Frustrated O(4) quantum rotors on the kagome lattice

Each site of the infinite kagome lattice (corner-sharing triangles) has a unit vector n with 4 components, whose squared angular momentum L² has levels l(l + 2). A site has 4 neighbours.
H = ½ Σ L_i² + Σ_⟨ij⟩ n_i·n_j.
Bound the ground-state energy per site, e.

Bounds are rounded outwards (lower ones down, upper ones up). Gaps come from the printed bounds.

Write the coupling as −2n·γn, where the matrix γ has −1/4 on bonds. Since (Σ n)² ≥ 0 on each triangle, −1 ≤ γ ≤ 1/2, and dropping L² gives e ≥ −1. Next give each bond the share |γ_ij| of its ends' kinetic energy. Its ground state is rotation invariant, and there it is |γ_ij| times the pendulum L² − 4 cos θ, with cos θ = −n_i·n_j, which is tridiagonal on the zonal harmonics C_l, since cos θ C_l = ((l + 2)C_(l+1) + l C_(l−1))/(2l + 2). Its off-diagonal entries are negative, so putting any positive numbers in place of the C_l bounds it by the least ratio of a row's value to its C_l. Successive ratios C_l/C_(l−1) = 0.275, 0.152, 0.111, 1, 1, … give at least −1.101. The shares add up to ½ per site, so e ≥ −0.551.

Completing a square gives L_i² ≥ div F_i − F_i² for any tangent field F_i. For a matrix B = b(γ), let F_i be the part of (Bn)_i tangent to the sphere, and s = n_i·(Bn)_i. Then L_i² ≥ 3(B_ii − s) + s² − (Bn)_i², and s² − 3s ≥ −9/4. What is left of H is a quadratic form in unit vectors, which its extreme eigenvalue bounds, so
e ≥ (3/2) tr b − 9/8 − ½ max(b² + 4γ),
with the trace taken per site and the maximum over −1 ≤ γ ≤ 1/2. Closed walks give tr γ² = 4/4² = 1/4, tr γ³ = −4/4³ = −1/16, tr γ⁴ = 28/4⁴, tr γ⁵ = −60/4⁵ and tr γ⁶ = 264/4⁶, while tr γ = 0.
b = 1.72 − 1.01γ has tr b = 1.72 and b² + 4γ = 2.9584 + 0.5256γ + 1.0201γ² ≤ 3.477, so e ≥ −0.284.
b = 1.77 − 1.18γ − 0.3γ² has tr b = 1.695 and b² + 4γ = 3.1329 − 0.1772γ + 0.3304γ² + 0.708γ³ + 0.09γ⁴ ≤ 3.222, so e ≥ −0.194.
b = 1.77 − 1.16γ − 0.4γ² − 0.14γ³ has tr b = 1.67875 and b² + 4γ = 3.1329 − 0.1064γ − 0.0704γ² + 0.4324γ³ + 0.4848γ⁴ + 0.112γ⁵ + 0.0196γ⁶ ≤ 3.151, so e ≥ −0.183.
The spherical model's b = √(3.15 − 4γ) has tr b ≥ 1.6826 by Gauss quadrature, so e ≥ −0.177.

From above, independent rotors with |ψ|² = exp(κ cos θ), about axes that sum to zero on each triangle, have ⟨cos θ⟩ = m(κ) = I₂(κ)/I₁(κ) and energy (3/8)κm − m². No κ that was tried goes below 0. Let |ψ|² be the distribution of the directions of Gaussian vectors, each component with covariance R = (2 + 2.1 − 4γ)^(−1/2). Their correlation ρ ≤ −0.1155 across bonds gives ⟨n_i·n_j⟩ = (9π/32)ρ ₂F₁(½, ½; 3; ρ²) ≤ −0.1021. The kinetic energy is ⅛ of the Fisher information under rotations, which forgetting the lengths can't raise. So it is at most (3/2)(R_ii (R⁻¹)_ii − 1) ≤ 0.09269, and e ≤ 0.09269 − 2 × 0.1021 ≤ −0.111.

The table collects the lower bounds, by the degree of b. Gaps to −0.111 are relative to the best trial state's |e|, 0.111.
method | e ≥ | gap | seconds
single bonds | −0.551 | 396% | –
degree 1 | −0.284 | 156% | 0.006
degree 2 | −0.194 | 75% | 0.007
degree 3 | −0.183 | 65% | 0.009
degree 5 | −0.177 | 59% | 0.01
degree 8 | −0.177 | 59% | 0.04
square root | −0.177 | 59% | 0.09
So −0.177 ≤ e ≤ −0.111. Second-order perturbation theory gives −(2 × 1)/12 ≈ −0.167, which isn't excluded.

With N components, the coupling scaled as N(N − 1), and the better lower bound's gap relative to the size of the upper bound:
N | factor | e ≥ (bonds) | e ≥ (square root) | e ≤ | state | gap
2 | 1/6 | −0.0957 | −0.0395 | −0.0149 | Gaussian | 165%
3 | 1/2 | −0.279 | −0.097 | −0.051 | Gaussian | 90%
5 | 5/3 | −0.907 | −0.280 | −0.194 | Gaussian | 44%
9 | 6 | −3.204 | −0.924 | −0.759 | Gaussian | 22%
16 | 20 | −10.57 | −2.95 | −2.64 | Gaussian | 12%
32 | 248/3 | −43.34 | −11.87 | −11.24 | Gaussian | 5.6%